Bose–Bose mixture on the diamond lattice at filling 1/4 + 1/4

Each site of the infinite diamond lattice holds any number of bosons a and b, with n = n_a + n_b. A site has 4 neighbours.
H = −Σ_⟨ij⟩ K_ij + Σ u_i, with K_ij = a_i†a_j + ½b_i†b_j + h.c. and u = (5/2)n_a(n_a − 1) + (5/2)n_b(n_b − 1) + (15/2)n_a n_b.
Bound e, the lowest energy per site at mean density ⟨n_a⟩ = 1/4 and ⟨n_b⟩ = 1/4.

Bounds and percentage ranges are rounded outwards (lower ends down, upper ends up). Gaps and other percentages come from the printed numbers.

Anderson's bound writes H as a sum of overlapping cluster Hamiltonians h, each at least its lowest level. A chemical potential handles the density: replacing u by v = u + 2.3n_a + 0.3n_b shifts e by 0.65. Each h conserves N = Σ n, so small N can be diagonalized (levels at or near the minimum are rounded down, to certified floors). For the tail of large N, h is bounded by a sum of one-site floors, since K_ij ≤ κ_i + κ_j with κ = n_a + ½n_b, and minimizing over the composition gives u ≥ (5/2)n² − (5/2)n. Of the coefficients of n_a and n_b, the lower is used for n.
A bond has h = −K₁₂ + ¼(v₁ + v₂). On |a, b⟩, |ab, 0⟩ (symmetrized) it is [0.65, −3/2; −3/2, 2.525]. For N = 0…2 the lowest levels, with their (N_a, N_b), are 0, −0.4251 (1, 0), −0.404 (0, 2). For whole n the floor is 0.625n² − 1.05n ≥ 0.7n − 1.125 on each end, so h ≥ 0.7N − 2.25, which is at least −0.15 from N = 3 on. So e ≥ −0.65 + 2 × (−0.4251) ≥ −1.501.

For the star of bonds around a site, let h be 0.56u + 1.4n_a + 0.29n_b at the centre, plus the mean of 0.44u + 1.2n_a + 0.46n_b − 2K over its 4 neighbours. For N = 0…8 the lowest levels, with their (N_a, N_b), are 0, −0.305 (0, 1), −0.4205 (2, 0), −0.4214 (3, 0), −0.33 (0, 4), −0.119 (0, 5), 0.257 (0, 6), 0.761 (0, 7), 1.383 (0, 8). For whole n the floor is 1.4n² − 2.11n ≥ 0.6n − 1.31 on the centre and 0.275n² − 0.475n ≥ 0.6n − 1.05 on each of 4 tips, so h ≥ 0.6N − 5.51, which is at least −0.11 from N = 9 on. The stars add up to H with u replaced by u + 2.6n_a + 0.75n_b, so e ≥ −0.8375 − 0.4214 ≥ −1.259.

Trial states bound e from above. The best Gutzwiller product of one-site states that was found without phase separation has probabilities P(0), P(1), … ≈ 0.536, 0.429, 0.034, 0.001, <0.001, … with |⟨a⟩| = 0.47 and |⟨b⟩| = 0.46. From its unrounded amplitudes, on-site energy 0.218 and hopping −1.3066 give e ≤ −1.088. Products of clusters of 2 sites, holding 1/4 of the bonds, give −1.096. Those of 3 sites, holding 1/3 of the bonds, give −1.099. Separating the species, each at density 1/2, in a cluster product, gives 1/2 × (−1.597) + 1/2 × (−0.701), or e ≤ −1.149.

In the table, a cluster's bonds first have equal weights within a class, each with its share of its ends. Then each u, n_a, n_b and bond gets its own weight. The chemical potential is optimized for every entry. Sectors up to the listed N are certified one by one, on symmetric states, which hold the lowest level by Perron–Frobenius. Gaps from the reweighted bounds to −1.149 are relative to T = 1.35, the size of the hopping energy in the phase-separated state.
clusters | sites | N ≤ | states in the largest sector | e ≥ (equal) | e ≥ (reweighted) | gap | seconds
bonds | 2 | 18 | 50 | −1.501 | −1.501 | 26% | 0.5
pairs of adjacent bonds | 3 | 5 | 32 | −1.330 | −1.326 | 13% | 0.1
stars | 5 | 8 | 347 | −1.261 | −1.258 | 8.1% | 0.7
hexagons | 6 | 9 | 2716 | −1.271 | −1.271 | 9.0% | 1

Once averaged over the lattice's symmetries, a state has the same ⟨n⟩, ⟨u⟩ and ⟨K⟩ throughout each class, and reweighting exploits that. The optimum of the equally weighted stars has these uncertified averages:
part | averages | its best share of the class's u or K
α: 1 site of degree 4 | ⟨n⟩ = 0.51, ⟨u⟩ = 0.159 | 0.56
β: 4 sites of degree 1 | ⟨n⟩ = 0.49, ⟨u⟩ = 0.120 | 0.44
4 bonds α–β | ⟨K⟩ = 0.70 | 1.00
After reweighting, ⟨u⟩ = 0.142 on sites and ⟨K⟩ = 0.70 on bonds. Leaving the weights of n or of u unoptimized gives −1.260 or −1.259. With all weights free, also making equivalent sites agree on every P(n) up to n = 4 adds nothing visible. At the reweighted optimum (−1.258) the 5-site cluster has N = 2 and 3 with weights 0.50 and 0.50. Thus −1.258 ≤ e ≤ −1.149, and the Gutzwiller bound is too high by 4.5% to 13% of T.

With the hopping scaled by s, using reweighted stars:
s | e ≥ | Gutzwiller e ≤
1/4 | −0.270 | −0.213
1/2 | −0.581 | −0.474
3/4 | −0.913 | −0.770
5/4 | −1.612 | −1.421
3/2 | −1.970 | −1.763
2 | −2.697 | −2.465
As e is concave in s, the true hopping energy at s = 1 is at least (−2.697 + 1.149)/1 = −1.548 and at most (−1.149 + 0.27)/0.75 = −1.172.